Building Bazley's bound for ¹A₁′, ³E₁′ and ¹E₁′ in two electrons on five charges 1/2 (regular pentagon, R = 3 bohr)

Two electrons move in the continuum around fixed point charges: X(1), X(2), X(3), X(4) and X(5) go round a regular pentagon of side R, where R = 3. In atomic units Ĥ = h₁ + h₂ + 1/r₁₂, with h = −∇²/2 − (1/2)/r_X(1) − (1/2)/r_X(2) − (1/2)/r_X(3) − (1/2)/r_X(4) − (1/2)/r_X(5). Energies omit the Coulomb energy among the centres, 5·(1/4)/3 + 5·(1/4)/4.854 ≈ 0.674. The point group is D5h, with X(1) at (2.55, 0, 0) and the others placed by symmetry. In each of the sectors ¹A₁′ (totally symmetric), ³E₁′ (transforming like x) and ¹E₁′, the levels are E₀ ≤ E₁ ≤ …, with each multiplet counted once. Which configurations carry the lower bound on E₀?

Bounds are rounded outwards (lower ones down, upper ones up). Gaps and percentages come from the printed numbers.

The states of h below −0.157 are counted by the eigenvalues above 1 of its Birman–Schwinger kernel. Expanding that in 1425 Sturmians, with a bound on the rest, shows that eigenvalue number 29 is at most 0.959, so there are only 28: 5×a₁′ + 4×e₁′ + 3×a₂″ + 3×e₂′ + 2×e₁″ + e₂″. Gaussian orbitals |i⟩ approximate those, and 2×e₂′ + 2×a₁′ + e₁″ + e₁′ more, marked °, allow for correlation. Bounds on their residuals prove h ≥ Σ eᵢ|i⟩⟨i| − 0.157(1 − P), where P projects on all 38. These are the main ones used below, with their radius about the centre of charge and their e:

orbital | √⟨r²⟩ | e
1a₁′ | 2.68 | −0.7591
1e₁′ | 3.34 | −0.5880
1a₂″ | 3.97 | −0.4356
1e₂′ | 4.29 | −0.3862
2a₁′ | 5.4 | −0.3586
1e₁″ | 5.4 | −0.3002
3a₁′ | 5.4 | −0.2977
2e₁′ | 7.0 | −0.2763
4a₁′ | 9.6 | −0.2035
4e₁′ | 12 | −0.1630
6a₁′° | 7.1 | −0.1000
5e₂′° | 6.7 | −0.0870
5e₁′° | 7.3 | −0.0504

Without repulsion a configuration has its bare energy, the sum of its e. A state with an electron outside P is only known to lie above −0.7591 − 0.157 = −0.9161, a ceiling on every bound from these orbitals. Bazley's projection restores part of the repulsion: by Cauchy–Schwarz, 1/r₁₂ is at least the operator that is (Q r₁₂ Q)⁻¹ on a set Q of configurations and 0 elsewhere, so that replacement lowers every level. A bound is set either by an eigenvalue of the matrix inside Q or by something left outside. Q starts from the lowest configuration. Each later step adds the lowest one outside if that holds the bound down, and otherwise the one that gains most at that step. The first few give a certificate: with their bare energies D on a diagonal and a rounded matrix M ≥ Q r₁₂ Q, completing squares in D + M⁻¹ − x leaves as many negative ones as there are eigenvalues below x. That is done with the exact M⁻¹ and shown rounded, without terms under 0.0005, and rounding M and x can leave it a little below the table's row for the same configurations. The conclusions use each table's last row, and not these short certificates.

¹A₁′ has 7·8/2 (a₁′⊗a₁′) + 5·6/2 (e₁′⊗e₁′) + 3·4/2 (a₂″⊗a₂″) + 5·6/2 (e₂′⊗e₂′) + 3·4/2 (e₁″⊗e₁″) + 1·2/2 (e₂″⊗e₂″) = 71 configurations. From above, 64 correlated Gaussians give −1.2137, which leaves 0.3045 to recover from bare (1a₁′)².

added to Q | its bare energy | bound set by | E₀ ≥ | recovered
(1a₁′)² | −0.7591 − 0.7591 = −1.5182 | Q's matrix | −1.2311 | 94.3%
1a₁′ 2a₁′ | −0.7591 − 0.3586 = −1.1177 | Q's matrix | −1.2266 | 95.8%
(1e₁′)² | −0.5880 − 0.5880 = −1.1760 | Q's matrix | −1.2235 | 96.8%
(1a₂″)² | −0.4356 − 0.4356 = −0.8712 | Q's matrix | −1.2225 | 97.1%
1a₁′ 6a₁′° | −0.7591 − 0.1000 = −0.8591 | Q's matrix | −1.2216 | 97.4%
1a₁′ 4a₁′ | −0.7591 − 0.2035 = −0.9626 | Q's matrix | −1.2203 | 97.8%
1e₁′ 2e₁′ | −0.5880 − 0.2763 = −0.8643 | Q's matrix | −1.2200 | 97.9%
all 71 |  | Q's matrix | −1.2174 | 98.8%

For the first three, with x = −1.225:

rows of M | rows of M⁻¹, to four decimals | diagonal of D + M⁻¹ − x
3.49  −0.88  −1.00 | 0.3165  0.0421  0.0676 | 0.0233
−0.88  5.43  0.74 | 0.0421  0.1943  −0.0241 | 0.3016
−1.00  0.74  4.22 | 0.0676  −0.0241  0.2572 | 0.3062

The quadratic form is about 0.306(v₃ + 0.221v₁ − 0.079v₂)² + 0.300(v₂ + 0.158v₁)² + 0.0009v₁². Outside Q nothing is below 1a₁′ 3a₁′ at −1.0568, so E₀ ≥ −1.225, against the table's −1.2235.

³E₁′ has 7·5 (a₁′⊗e₁′) + 5·5 (e₁′⊗e₂′) + 3·3 (a₂″⊗e₁″) + 5·4/2 (e₂′⊗e₂′) + 3·1 (e₁″⊗e₂″) = 82 configurations. From above, 128 correlated Gaussians give −1.1203, which leaves 0.2268 to recover from bare 1a₁′ 1e₁′.

added to Q | its bare energy | bound set by | E₀ ≥ | recovered
1a₁′ 1e₁′ | −0.7591 − 0.5880 = −1.3471 | Q's matrix | −1.1325 | 94.6%
1e₁′ 2a₁′ | −0.5880 − 0.3586 = −0.9466 | Q's matrix | −1.1291 | 96.1%
1e₁′ 1e₂′ | −0.5880 − 0.3862 = −0.9742 | Q's matrix | −1.1272 | 97.0%
1a₁′ 2e₁′ | −0.7591 − 0.2763 = −1.0354 | Q's matrix | −1.1263 | 97.4%
1e₁′ 4a₁′ | −0.5880 − 0.2035 = −0.7915 | Q's matrix | −1.1257 | 97.6%
1e₁′ 6a₁′° | −0.5880 − 0.1000 = −0.6880 | Q's matrix | −1.1248 | 98.0%
1a₁′ 5e₁′° | −0.7591 − 0.0504 = −0.8095 | Q's matrix | −1.1243 | 98.2%
all 82 |  | Q's matrix | −1.1217 | 99.4%

For the first three, with x = −1.129:

rows of M | rows of M⁻¹, to four decimals | diagonal of D + M⁻¹ − x
4.67  −0.91  −0.72 | 0.2249  0.0319  0.0297 | 0.0068
−0.91  6.08  0.37 | 0.0319  0.1697  −0.0079 | 0.3521
−0.72  0.37  5.06 | 0.0297  −0.0079  0.2024 | 0.3572

The quadratic form is about 0.357(v₃ + 0.083v₁ − 0.022v₂)² + 0.352(v₂ + 0.092v₁)² + 0.0013v₁². Outside Q nothing is below 1a₁′ 2e₁′ at −1.0354, so E₀ ≥ −1.129, against the table's −1.1272.

¹E₁′ has 7·5 (a₁′⊗e₁′) + 5·5 (e₁′⊗e₂′) + 3·3 (a₂″⊗e₁″) + 5·6/2 (e₂′⊗e₂′) + 3·1 (e₁″⊗e₂″) + 1·2/2 (e₂″⊗e₂″) = 88 configurations. From above, 128 correlated Gaussians give −1.0225, which leaves 0.3246 to recover from bare 1a₁′ 1e₁′.

added to Q | its bare energy | bound set by | E₀ ≥ | recovered
1a₁′ 1e₁′ | −0.7591 − 0.5880 = −1.3471 | Q's matrix | −1.0385 | 95.1%
1e₁′ 1e₂′ | −0.5880 − 0.3862 = −0.9742 | 1a₁′ 2e₁′ | −1.0354 | 96.0%
1a₁′ 2e₁′ | −0.7591 − 0.2763 = −1.0354 | Q's matrix | −1.0348 | 96.2%
1a₁′ 5e₁′° | −0.7591 − 0.0504 = −0.8095 | Q's matrix | −1.0336 | 96.6%
1a₂″ 1e₁″ | −0.4356 − 0.3002 = −0.7358 | Q's matrix | −1.0326 | 96.9%
1a₁′ 4e₁′ | −0.7591 − 0.1630 = −0.9221 | Q's matrix | −1.0319 | 97.1%
1e₁′ 5e₂′° | −0.5880 − 0.0870 = −0.6750 | Q's matrix | −1.0314 | 97.3%
all 88 |  | Q's matrix | −1.0277 | 98.4%

For the first three, with x = −1.037:

rows of M | rows of M⁻¹, to four decimals | diagonal of D + M⁻¹ − x
3.25  −0.91  −0.78 | 0.3322  0.0583  0.0340 | 0.0221
−0.91  4.97  0.37 | 0.0583  0.2122  −0.0047 | 0.2750
−0.78  0.37  6.99 | 0.0340  −0.0047  0.1471 | 0.1487

The quadratic form is about 0.275(v₂ + 0.212v₁ − 0.017v₃)² + 0.149(v₃ + 0.235v₁)² + 0.0015v₁². Outside Q nothing is below 1e₁′ 2a₁′ at −0.9466, so E₀ ≥ −1.037, against the table's −1.0348.

Taking out of the full Q every configuration with an orbital of one symmetry lowers the bounds by:

orbitals | ¹A₁′ | ³E₁′ | ¹E₁′
a₁′ | 0.3008 (to bare (1a₁′)²) | 0.2254 (to bare 1a₁′ 1e₁′) | 0.3194 (to bare 1a₁′ 1e₁′)
e₁′ | 0.0039 | 0.2254 (to bare 1a₁′ 1e₁′) | 0.3194 (to bare 1a₁′ 1e₁′)
e₂′ | 0.0004 | 0.0026 | 0.0051
a₂″ | 0.0013 | 0.0006 | 0.0018
e₁″ | 0.0002 | 0.0006 | 0.0018
e₂″ | under 0.0001 | under 0.0001 | 0.0001

The full bounds took 23 s. In the vector that attains each (uncertified), the slack comes from the projected repulsion and from replacing h by e. Those two parts reach from the unrounded bound up to that vector's own true energy, and so need not add up to the gap to the Gaussians' upper bound. That gap is also given relative to the ionization energy (the ion's ground energy, from a separate trial function, less this level's upper bound: −0.759 + 1.213 = 0.454 for ¹A₁′, −0.759 + 1.120 = 0.361 for ³E₁′, −0.759 + 1.022 = 0.263 for ¹E₁′).

sector | leading weights | true − projected repulsion | ⟨h₁ + h₂⟩ − bare | gap
¹A₁′ | (1a₁′)² 0.895, (1e₁′)² 0.063, 1a₁′ 2a₁′ 0.034 | 0.2660 − 0.2612 = 0.0048 | 0.0004 | 0.0037 (0.81%)
³E₁′ | 1a₁′ 1e₁′ 0.965, 1e₁′ 2a₁′ 0.011, 1a₁′ 2e₁′ 0.0097 | 0.2131 − 0.2120 = 0.0011 | 0.0005 | 0.0014 (0.39%)
¹E₁′ | 1a₁′ 1e₁′ 0.855, 1a₁′ 2e₁′ 0.076, 1e₁′ 1e₂′ 0.054 | 0.2752 − 0.2679 = 0.0073 | 0.0008 | 0.0052 (2.0%)